A two-electron CdTe quantum dot in a magnetic field

Two electrons move in a continuous plane with ħω₀ = 0.5 meV of parabolic confinement and a perpendicular field of 1 T. CdTe is modelled by one band with m* = 0.096, dielectric constant 10.2 and |g*| = 1.6, taking 1 hartree = 27211.4 meV and μ_B = 0.057884 meV/T as exact. Is the ground state a singlet or a triplet?

Bounds on ε, on energies and on the fields at which levels change order are rounded outwards (lower ones down, upper ones up). Percentages come from the printed bounds.

In meV, ½ħω_c = 0.057884 × 1/0.096 = 0.60296, ħω = √(0.5² + 0.60296²) = 0.78330, and the effective hartree is 27211.4 × 0.096/10.2² = 25.109. So the relative motion is p² + r²/4 + λ/r with λ = √(25.109/0.78330) = 5.6617. If λ/r raises its lowest level of angular momentum m by ε, the energy is 0.78330(2 + m + ε) − 0.60296m, less 1.6 × 0.057884 × 1 = 0.09261 for the triplets of odd m. Only m ≥ 0 can win.

In the free state, Bazley gives ε ≥ min(λ/⟨r⟩, 2), and first order ε ≤ λ⟨r⟩/(2m + 1). The tangent 1/r ≥ 3/2a − r²/2a³ leaves an oscillator.
m | ⟨r⟩ | Bazley | a | tangent | first order
0 | √(π/2) | 2.000 | 2.4 | 3.5386 + 1(√0.1809 − 1), so 2.963 | 7.096
1 | (3/2)√(π/2) | 2.000 | 2.6 | 3.2664 + 2(√0.3557 − 1), so 2.459 | 3.548
2 | (15/8)√(π/2) | 2.000 | 2.9 | 2.9285 + 3(√0.5357 − 1), so 2.124 | 2.661
3 | (35/16)√(π/2) | 2.000 | 3.2 | 2.6539 + 4(√0.6544 − 1), so 1.889 | 2.218
4 | (315/128)√(π/2) | 1.835 | 3.4 | 2.4978 + 5(√0.7119 − 1), so 1.716 | 1.941
5 | (693/256)√(π/2) | 1.668 | 3.7 | 2.2953 + 6(√0.7765 − 1), so 1.582 | 1.747

Now let f be that state times n powers of r. Rayleigh–Ritz gives upper bounds, and the inner projection λ/r ≥ λ|g⟩⟨g|r|g⟩⁻¹⟨g|, on the functions g = (free Hamiltonian − energy)f, gives lower ones.
m | at λ = 0 | simple bounds | n = 8
0 | 1.567 | [3.887, 7.125] | [4.41341, 4.41342]
1 | 1.654 | [3.580, 4.434] | [3.88591, 3.88592]
2 | 1.927 | [3.591, 4.012] | [3.78610, 3.78611]
3 | 2.015 | [3.581, 3.753] | [3.63092, 3.63093]
4 | 2.288 | [3.725, 3.809] | [3.73279, 3.73280]
5 | 2.376 | [3.682, 3.745] | [3.69267, 3.69268]
The tangent at a = 3.9 puts m = 6 above 3.710 even with the Zeeman term, and rises by about 0.10 for each further m. So the ground state is the m = 3 triplet, with the m = 4 singlet 0.10186 to 0.10188 meV higher. Of the listed m, the simple bounds would leave m = 1, 2, 3, 4 and 5 open.

The first five m have these energies at other fields, where a higher m may lie lower.
B (T) | ħω | λ | m = 0 | m = 1 | m = 2 | m = 3 | m = 4
0 | √(0.25 + 0²) = 0.5000 | 7.086 | [3.123, 3.124] | [3.215, 3.216] | [3.450, 3.451] | [3.770, 3.771] | [4.140, 4.141]
0.25 | √(0.25 + 0.1507²) = 0.5222 | 6.934 | [3.229, 3.230] | [3.152, 3.153] | [3.273, 3.274] | [3.436, 3.437] | [3.697, 3.698]
0.5 | √(0.25 + 0.3015²) = 0.5839 | 6.558 | [3.517, 3.518] | [3.283, 3.284] | [3.313, 3.314] | [3.349, 3.350] | [3.535, 3.536]
1.5 | √(0.25 + 0.90444²) = 1.0334 | 4.929 | [5.476, 5.477] | [4.676, 4.677] | [4.487, 4.488] | [4.187, 4.188] | [4.252, 4.253]
2 | √(0.25 + 1.205917²) = 1.305464 | 4.386 | [6.578, 6.579] | [5.520, 5.521] | [5.264, 5.265] | [4.842, 4.843] | [4.894, 4.895]
3 | √(0.25 + 1.8089²) = 1.8767 | 3.658 | [8.768, 8.769] | [7.223, 7.224] | [6.873, 6.874] | [6.240, 6.241] | [6.299, 6.300]

These selected pairs of levels provably change order:
m | n | between (T) | width/upper end | time
0 and 1 | 2 | not resolved | – | –
0 and 1 | 3 | 0.09 and 0.28 | 68% | 0.39 s
0 and 1 | 4 | 0.1337 and 0.1355 | 1.3% | 0.24 s
0 and 1 | 6 | 0.13438 and 0.13439 | 0.0074% | 0.18 s
1 and 3 | 8 | 0.58860 and 0.58861 | 0.0017% | 0.25 s
1 and 2 | 8 | 0.59787 and 0.59788 | 0.0017% | 0.25 s